A lower bound worked in full for HBN with N–B–H at 105°, (3e, 3o)

The model geometry is linear, with these bond lengths in Å: B–N 1.31; B–H 1.19. From there the angle N–B–H is set to 105°. H is the Coulomb Hamiltonian of 3 electrons in the 3 natural orbitals of a ²A′ CASSCF/cc-pVDZ solution, with 5 inner orbitals (5 a′) kept full.

Orbitals (Cs labels; main atomic weights):
1 (a″): π(B–N); N 2p 65%, B 2p 35%
2 (a′): in-plane π(B–N); N 2p 67%, B 2p 24%
3 (a″): π*(B–N); B 2p 62%, N 2p 35%

With E_pq = Σ_σ a†_pσ a_qσ, and leaving out the constant energy of the nuclei and inner orbitals, H = Σ h_pq E_pq + ½ Σ (pq|rs)(E_pq E_rs − δ_qr E_ps). The integrals below, rounded to whole millihartrees (mEh), define this finite model, whose lower bounds say nothing about the continuum. Those not related to them by permutation symmetry are zero.
h₁₁ = −1395, h₂₂ = −1385, h₃₃ = −980, h₁₃ = −208
(11|11) = 513, (22|22) = 515, (33|33) = 496, (11|22) = 470, (11|33) = 486, (22|33) = 454
(12|12) = 22, (13|13) = 145, (23|23) = 17
(11|13) = 105, (12|23) = 7, (13|22) = 99, (13|33) = 73

Enclose its lowest doublet energy E by a trial state and a certificate short enough to check.

Energy bounds are rounded outwards (lower ones down, upper ones up), and floors on eigenvalues and the certificate's constant are rounded down. Gaps come from the printed energies.

The determinant Φ with occupations |210⟩ has E₀ = 2h₁₁ + h₂₂ + (11|11) + 2(11|22) − (12|12) = −2744. These orthogonal functions have its spin:
E₃₁²Φ/2, with coupling to Φ (13|13) = 145, lies −2h₁₁ + 2h₃₃ − (11|11) + (33|33) − 2(11|22) + 2(22|33) + (12|12) − (23|23) = 786 above it
On Φ and these, H − E₀ has the lower triangle [0; 145, 786]. The coefficients 1, −0.18 give E ≤ −2744 − 26.7336/1.0324 ≤ −2769.89. Full CI, which is numerically exact, gives E ≤ −2770.232, so the correlation energy E₀ − E is 26.232 mEh.

On 3 electrons, H is a sum over pairs of K = (h + h′)/2 + v, where h and h′ act on the pair's two electrons and v is their repulsion. A doublet has on average 1.5 singlet and 1.5 triplet pairs. Each costs at least K's lowest eigenvalue for its spin (the D condition). The normalized pair 11 has 2×(−1395)/2 + 513 = −882.0, and 12 has (−1395 − 1385)/2 + 470 ± 22. Here are K's blocks, as rounded lower triangles, each with a floor on its eigenvalues that was proved by exact elimination.
Singlet 11, 13, 22, 33: [−882.0; 1.4, −556.5; 22.0, 9.9, −870.0; 145.0, −43.8, 17.0, −484.0] ≥ −933.6
Singlet 12, 23: [−898.0; 2.0, −711.5] ≥ −898.1
Triplet 12, 23: [−942.0; 12.0, −745.5] ≥ −942.8
Triplet 13: −846.5
So E ≥ −1.5×933.6 − 1.5×942.8 = −2814.6, a gap of 169% of the correlation energy.

Holes give the Q condition. The full shell has the Fock elements F₁₁ = −1395 + 513 + 2×470 − 22 + 2×486 − 145 = 863, F₂₂ = −1385 + 515 + 2×470 − 22 + 2×454 − 17 = 939, F₃₃ = −980 + 496 + 2×486 − 145 + 2×454 − 17 = 1234 and F₁₃ = 161, and the energy tr(h + F) = −724. Its 3 holes have −F for h and the same repulsion, and form 1.5 singlet and 1.5 triplet pairs.
Singlet 11, 13, 22, 33: [−350.0; 34.6, −417.5; 22.0, 9.9, −424.0; 145.0, −10.6, 17.0, −738.0] ≥ −787.7
Singlet 12, 23: [−409.0; 25.5, −615.5] ≥ −618.7
Triplet 12, 23: [−453.0; −11.5, −649.5] ≥ −650.2
Triplet 13: −707.5
So E ≥ −724 − 1.5×787.7 − 1.5×707.5 = −2966.8, a gap of 749%.

Subtracting squares first does better. Let γ_pq = ⟨E_pq⟩ and Γ_pq,rs = Σ_στ ⟨a†_pσ a†_qτ a_sτ a_rσ⟩ = Γ_qp,sr = Γ_rs,pq in a real state, so that ⟨H⟩ = Σ h_pq γ_pq + ½ Σ (pr|qs) Γ_pq,rs. ‖B‖² is ⟨B†B⟩ summed over any spin components, P†_pq = a†_p↑a†_q↓ + a†_q↑a†_p↓ (one term if p = q), and σ_pq = a†_p σ a_q with Pauli's matrices.
s₁ = ‖σ₁₃ − 0.18σ₃₁ − 0.04σ₂₂‖² = 0.0972γ₁₁ + 0.0048γ₂₂ + 3γ₃₃ − 2.0648Γ₁₃,₁₃ − 1.0324Γ₁₃,₃₁ − 0.0048Γ₂₂,₂₂ + 1.08Γ₁₁,₃₃ + 0.1312Γ₁₂,₂₃ + 0.0656Γ₁₂,₃₂
s₂ = ‖P†₂₂ + 0.56P†₁₁ + 0.1P†₃₃‖² = 1.3236 − 0.3136γ₁₁ − γ₂₂ − 0.01γ₃₃ + 0.1568Γ₁₁,₁₁ + 0.5Γ₂₂,₂₂ + 0.005Γ₃₃,₃₃ + 0.56Γ₁₁,₂₂ + 0.056Γ₁₁,₃₃ + 0.1Γ₂₂,₃₃
s₃ = ‖σ₁₃ − 0.71σ₁₁ − 0.18σ₃₁‖² = 1.6095γ₁₁ + 3γ₃₃ − 4.26γ₁₃ − 1.5123Γ₁₁,₁₁ − 2.0648Γ₁₃,₁₃ − 1.0324Γ₁₃,₃₁ + 3.4932Γ₁₁,₁₃ + 1.08Γ₁₁,₃₃
s₄ = ‖P†₁₁ − 0.58P†₂₂ + 0.18P†₃₃‖² = 1.3688 − γ₁₁ − 0.3364γ₂₂ − 0.0324γ₃₃ + 0.5Γ₁₁,₁₁ + 0.1682Γ₂₂,₂₂ + 0.0162Γ₃₃,₃₃ − 0.58Γ₁₁,₂₂ + 0.18Γ₁₁,₃₃ − 0.1044Γ₂₂,₃₃

In ⟨H⟩ − 118s₁ − 38.2s₂ − 8.8s₃ − 5.6s₄, these coefficients change:
constant: −1.3236×38.2 − 1.3688×5.6 ≥ −58.23
γ₁₁: −1395 − 0.0972×118 + 0.3136×38.2 − 1.6095×8.8 + 5.6 ≈ −1403.05
γ₂₂: −1385 − 0.0048×118 + 38.2 + 0.3364×5.6 ≈ −1345.48
γ₃₃: −980 − 3×118 + 0.01×38.2 − 3×8.8 + 0.0324×5.6 ≈ −1359.84
γ₁₃: −416 + 4.26×8.8 ≈ −378.51
Γ₁₁,₁₁: 256.5 − 0.1568×38.2 + 1.5123×8.8 − 0.5×5.6 ≈ 261.02
Γ₁₃,₁₃: 486 + 2.0648×118 + 2.0648×8.8 ≈ 747.82
Γ₁₃,₃₁: 145 + 1.0324×118 + 1.0324×8.8 ≈ 275.91
Γ₂₂,₂₂: 257.5 + 0.0048×118 − 0.5×38.2 − 0.1682×5.6 ≈ 238.02
Γ₃₃,₃₃: 248 − 0.005×38.2 − 0.0162×5.6 ≈ 247.72
Γ₁₁,₁₃: 210 − 3.4932×8.8 ≈ 179.26
Γ₁₁,₂₂: 22 − 0.56×38.2 + 0.58×5.6 ≈ 3.86
Γ₁₁,₃₃: 145 − 1.08×118 − 0.056×38.2 − 1.08×8.8 − 0.18×5.6 ≈ 4.91
Γ₁₂,₂₃: 14 − 0.1312×118 ≈ −1.48
Γ₁₂,₃₂: 198 − 0.0656×118 ≈ 190.26
Γ₂₂,₃₃: 17 − 0.1×38.2 + 0.1044×5.6 ≈ 13.76
Sharing each, unrounded, among its equal moments gives new integrals, and a new K.
Singlet 11, 13, 22, 33: [−881.02; −7.07, −357.72; 3.86, 9.90, −869.43; 4.91, −30.59, 13.76, −864.40] ≥ −882.37
Singlet 12, 23: [−882.27; −0.24, −881.66] ≥ −882.36
Triplet 12, 23: [−926.27; −1.24, −915.66] ≥ −926.42
Triplet 13: at least −909.54
So E ≥ −58.23 − 1.5×882.37 − 1.5×926.42 ≥ −2771.42, a gap of 4.5%, and with the short trial state −2771.42 ≤ E ≤ −2769.89.

What each square buys, with the weights optimized afresh each time:
square | E ≥ with those up to it | E ≥ with all but it
s₁ | −2786.4 | −2792.9
s₂ | −2782.3 | −2784.3
s₃ | −2772.6 | −2782.3
s₄ | −2771.4 | −2772.6

A semidefinite program over all squares of aa, a†a† and a†a (DQG) certifies −2770.359 (a gap of 0.48%, in 0.04 s). Adding T1 and T2′, the sums of two squares of cubic operators whose three-electron terms cancel, gives −2770.233 (exact but for rounding).